Slicing a valley into transverse oscillators

(a) A particle in two dimensions has H = −∇² + V with V = 3x⁴ − x² + (x² + 1)²(y − x²)² (ħ²/2m = 1). E₀ is its lowest energy. Bound E₀ from below by solving for y at fixed x, and from above by a trial state.
(b) As in (a), with V = 3x⁴ − x² + (x² + 4)²(y − x²)².

Bounds are rounded outwards (lower ones down, upper ones up). Gaps and percentages come from the rounded numbers as printed.

(a) At fixed x the y oscillator has energy at least x² + 1. So E₀ is at least the lowest level of a particle on the line, for which now V = 3x⁴ + 1. Its ground state is even, so work on x > 0. For real W(x), integrating ‖ψ′ + Wψ‖² by parts gives H = A†A + U, with A = d/dx + W and U = V + W′ − W² (W(0) = 0 leaves no boundary term). As A†A ≥ 0, E₀ ≥ inf U, and a number lies under U if the difference can be written with no negative term.

With W = ax, U = 3x⁴ − a²x² + a + 1, and inf U is largest near a = 1.44. For W = 3x/2,
  W′ = 3/2 and W² = 9x²/4
  U = 3x⁴ − 9x²/4 + 5/2
  U − 133/64 = 3x⁴ − 9x²/4 + 27/64 = 3(x² − 3/8)² ≥ 0
so E₀ ≥ 133/64 > 2.07.

With W = bx² + ax, U = (3 − b²)x⁴ − 2abx³ − a²x² + 2bx + a + 1, and inf U is largest near a = 1.36 and b = 0.612. For W = 2x²/3 + 4x/3,
  W′ = 4x/3 + 4/3 and W² = 4x⁴/9 + 16x³/9 + 16x²/9
  U = 23x⁴/9 − 16x³/9 − 16x²/9 + 4x/3 + 7/3
  U − 7/3 = 23x⁴/9 − 16x³/9 − 16x²/9 + 4x/3 = x(x − 2/3)²(23x/9 + 83/189) + (25/21)x(x − 44/45)² ≥ 0
so E₀ ≥ 7/3 > 2.33.

Upper bound, in the plane. Under ψ², let x and y − κx² be independent Gaussians with variances α and β, and means 0. The Gaussian has ⟨H⟩ = 1/(4α) + 1/(4β) + ακ²/β + 9α² − α + β(3α² + 2α + 1) + (1 − κ)²(105α⁴ + 30α³ + 3α²), and α = 1/5, β = 2/5 and κ = 3/5 give E₀ ≤ 5/4 + 5/8 + 9/50 + 4/25 + 76/125 + 264/3125 = 72687/25000 < 2.91.

So 2.33 ≤ E₀ ≤ 2.91, a gap of 20% of the zero-point energy (2.84). Numerically (uncertified) E₀ ≈ 2.757. On the same scale the lower bounds 2.07 and 2.33 miss it by 24% and 15%, and the upper by 5.4%. The problem on the line has its level near 2.529, so slicing causes 53% of the best lower bound's miss.

(b) At fixed x the y oscillator has energy at least x² + 4. So E₀ is at least the lowest level of a particle on the line, for which now V = 3x⁴ + 4.

With W = ax, U = 3x⁴ − a²x² + a + 4, and inf U is largest near a = 1.44. For W = x,
  W′ = 1 and W² = x²
  U = 3x⁴ − x² + 5
  U − 39/8 = 3x⁴ − x² + 1/8 = 2(x² − 1/4)² + x⁴ ≥ 0
so E₀ ≥ 39/8 > 4.87.

With W = bx² + ax, U = (3 − b²)x⁴ − 2abx³ − a²x² + 2bx + a + 4, and inf U is largest near a = 1.36 and b = 0.612. For W = x²/2 + 3x/2,
  W′ = x + 3/2 and W² = x⁴/4 + 3x³/2 + 9x²/4
  U = 11x⁴/4 − 3x³/2 − 9x²/4 + x + 11/2
  U − 31/6 = 11x⁴/4 − 3x³/2 − 9x²/4 + x + 1/3 = (x − 4/5)²(11x²/4 + 275x/96 + 25/48) + 17x³/480 + 21x²/400 ≥ 0
so E₀ ≥ 31/6 > 5.16.

Upper bound, in the plane. The Gaussian has ⟨H⟩ = 1/(4α) + 1/(4β) + ακ²/β + 9α² − α + β(3α² + 8α + 16) + (1 − κ)²(105α⁴ + 120α³ + 48α²), and α = 1/6, β = 1/8 and κ = 2/3 give E₀ ≤ 3/2 + 2 + 16/27 + 1/12 + 209/96 + 851/3888 = 51103/7776 < 6.58.

So 5.16 ≤ E₀ ≤ 6.58, a gap of 22% of the zero-point energy (6.43). Numerically (uncertified) E₀ ≈ 6.345. On the same scale the lower bounds 4.87 and 5.16 miss it by 23% and 18%, and the upper by 3.7%. The problem on the line has its level near 5.529, so slicing causes 69% of the best lower bound's miss.